A correlation in the three-state Potts ferromagnet in a field on the hyperkagome lattice

The infinite hyperkagome lattice has sites A to F in each cell (x,y,z). The bonds are A–B(1,0,0), A–C, A–D, A–F(0,0,−1), B–C, B–E, B–F(−1,0,−1), C–D, C–E, D–E(0,−1,0), D–F, E–F(0,1,0) and their translates, where a bare letter means cell 0. Each site has a colour a, b or c. δᵢⱼ is 1 for equal colours, uᵢ is 1 for colour a, and both are otherwise 0. The Boltzmann weight has a factor 2^δᵢⱼ for each bond and (3/4)^uᵢ for each site. Bound ⟨δᵢⱼ⟩ on sites A and B(1,0,0), averaged over the lattice's symmetries, in any periodic Gibbs state.

Bounds are rounded outwards (lower ones down, upper ones up), and the gaps between them come from the printed numbers.

Averaging over lattice symmetries and exchanging b and c keeps a state Gibbs. In a Gibbs state any finite set of free sites has Boltzmann probabilities given its boundary (the Dobrushin–Lanford–Ruelle equations), but the boundary's distribution is unknown. So any quantity's average lies between its least and greatest conditional mean, and terms that average to zero by symmetry may be added to it first. The tables give these conditional means, with one boundary state for each distinct row of means, and in each ⟨X⟩ is the wanted average.

Let site 0 = A be free, with the boundary 1 = B(1,0,0), 2 = C, 3 = D, 4 = F(0,0,−1). Take X = (δ₀₁ + δ₀₂ + δ₀₃ + δ₀₄)/4, Y = (δ₁₄ + δ₂₃)/2, V = u₀ and W = (u₁ + u₂ + u₃ + u₄)/4. By symmetry ⟨X⟩ = ⟨Y⟩ and ⟨V⟩ = ⟨W⟩.
boundary | odds a:b:c | X | Y | V | W | X − (2/3)(V − W) | X + (11/15)(X − Y) − (5/12)(V − W)
aaaa | 12:1:1 | 6/7 | 1 | 6/7 | 1 | 0.952 | 341/420
aaab | 6:2:1 | 5/9 | 1/2 | 2/3 | 3/4 | 0.611 | 0.631
aabb | 3:4:1 | 7/16 | 0 | 3/8 | 1/2 | 0.521 | 0.810
aabc | 3:2:2 | 5/14 | 0 | 3/7 | 1/2 | 0.405 | 0.649
abba | 3:4:1 | 7/16 | 1 | 3/8 | 1/2 | 0.521 | 0.077
abbb | 3:16:2 | 17/28 | 1/2 | 1/7 | 1/4 | 0.679 | 0.730
abbc | 3:8:4 | 23/60 | 1/2 | 1/5 | 1/4 | 0.417 | 0.319
abca | 3:2:2 | 5/14 | 1/2 | 3/7 | 1/2 | 0.405 | 0.282
abcb | 3:8:4 | 23/60 | 0 | 1/5 | 1/4 | 0.417 | 0.685
bbbb | 3:64:4 | 64/71 | 1 | 3/71 | 0 | 0.873 | 0.8115
bbbc | 3:32:8 | 26/43 | 1/2 | 3/43 | 0 | 0.558 | 0.652
bbcc | 3:16:16 | 16/35 | 0 | 3/35 | 0 | 2/5 | 0.757
bccb | 3:16:16 | 16/35 | 1 | 3/35 | 0 | 2/5 | 0.023
X − (2/3)(V − W) is least at bbcc and bccb, so ⟨X⟩ ≥ 2/5. X + (11/15)(X − Y) − (5/12)(V − W) is greatest at aaaa, so ⟨X⟩ ≤ 341/420.

Let sites 0 = A and 1 = B(1,0,0) be free, with the boundary 2 = C, 3 = D, 4 = F(0,0,−1), 5 = C(1,0,0), 6 = E(1,0,0). Take X = δ₀₁, Y = (δ₀₂ + δ₀₃ + δ₀₄ + δ₁₄ + δ₁₅ + δ₁₆ + δ₂₃ + δ₅₆)/8 and V = (δ₂₃ + δ₅₆)/2. By symmetry ⟨X⟩ = ⟨Y⟩ and ⟨X⟩ = ⟨V⟩.
boundary | X | Y | V | X − (2/5)(X − Y) + (1/15)(X − V) | X + (3/2)(X − Y) − (3/8)(X − V)
aaaaa | 38/51 | 59/68 | 1 | 0.777 | 0.657
aaaab | 14/23 | 111/184 | 1/2 | 0.614 | 0.576
aaabb | 14/33 | 123/176 | 1 | 0.496 | 0.228
aaabc | 26/57 | 10/19 | 1/2 | 0.481 | 0.367
aabaa | 14/25 | 3/5 | 1 | 0.547 | 0.665
aabab | 18/35 | 199/420 | 1/2 | 0.499 | 0.570
aabac | 14/29 | 12/29 | 1/2 | 0.454 | 0.593
aabbb | 154/311 | 223/311 | 1 | 0.550 | 0.352
aabbc | 98/211 | 0.4674 | 1/2 | 0.463 | 0.473
aabcc | 82/203 | 118/203 | 1 | 0.435 | 0.361
abaab | 14/25 | 7/20 | 0 | 0.513 | 0.665
abaac | 26/49 | 17/49 | 0 | 0.493 | 0.607
ababc | 14/29 | 67/232 | 0 | 0.437 | 0.593
abacc | 14/33 | 91/198 | 1/2 | 0.433 | 0.400
abbab | 77/123 | 16/41 | 0 | 0.573 | 733/984
abbac | 49/96 | 79/256 | 0 | 0.464 | 0.622
abbbb | 7/10 | 0.650 | 1/2 | 0.693 | 0.700
abbbc | 17/28 | 0.3894 | 0 | 0.561 | 0.706
abbcc | 35/76 | 0.481 | 1/2 | 0.466 | 0.445
abcab | 41/81 | 1/4 | 0 | 0.437 | 0.701
abcbb | 35/67 | 117/268 | 1/2 | 0.490 | 0.643
abcbc | 35/67 | 167/536 | 0 | 0.473 | 0.643
abccc | 51/97 | 217/388 | 1/2 | 0.541 | 0.466
bbabb | 77/123 | 105/164 | 1 | 0.607 | 733/984
bbabc | 49/96 | 111/256 | 1/2 | 0.480 | 0.622
bbacc | 41/105 | 83/140 | 1 | 1357/3150 | 0.315
bbbbb | 0.816 | 0.913 | 1 | 0.843 | 0.740
bbbbc | 553/803 | 0.650 | 1/2 | 0.686 | 0.676
bbbcc | 329/691 | 0.730 | 1 | 0.543 | 0.292
bbcbb | 329/529 | 59/92 | 1 | 0.604 | 0.735
bbcbc | 265/497 | 0.493 | 1/2 | 0.519 | 0.581
bcbbc | 329/529 | 9/23 | 0 | 0.571 | 0.735
X − (2/5)(X − Y) + (1/15)(X − V) is least at bbacc, so ⟨X⟩ ≥ 1357/3150. X + (3/2)(X − Y) − (3/8)(X − V) is greatest at abbab and bbabb, so ⟨X⟩ ≤ 733/984.

Using every such identity gives a linear program for the boundary states' probabilities. Each row below adds one set of free sites, which replaces any that it contains. Gaps are relative to |⟨δᵢⱼ⟩ − 1/3|, the distance from random states, which is 0.249 at the Monte Carlo estimate ⟨δᵢⱼ⟩ ≈ 0.582.
region added | unknowns | ⟨δᵢⱼ⟩ ≥ | ⟨δᵢⱼ⟩ ≤ | gap | time
each single site | 17 | 0.405 | 0.807 | 161% | <0.01 s
A, B(1,0,0) | 70 | 0.489 | 0.727 | 96% | 0.01 s
F(0,0,−1), A, B(1,0,0) | 76 | 0.514 | 0.727 | 86% | 0.01 s
A, C, B(1,0,0) | 272 | 0.516 | 0.702 | 75% | 0.1 s
A, C, D, B(1,0,0) | 1,094 | 0.541 | 0.657 | 47% | 4 s

In row 4, the range is [0.430, 0.788] from one region and its own symmetries alone, [0.476, 0.771] with identities between single sites and [0.514, 0.702] with those between pairs. The largest shifts, in total variation, that each neighbour alone can cause in a site's distribution sum to as much as 4×7/24 ≈ 1.17, so Dobrushin's criterion does not apply. With the weight 2^(δᵢⱼ) changed to w^(δᵢⱼ), row 4 gives [0.394, 0.405] at w = 5/4, [0.441, 0.490] at w = 3/2, [0.594, 0.936] at w = 3 and [0.601, 0.994] at w = 5.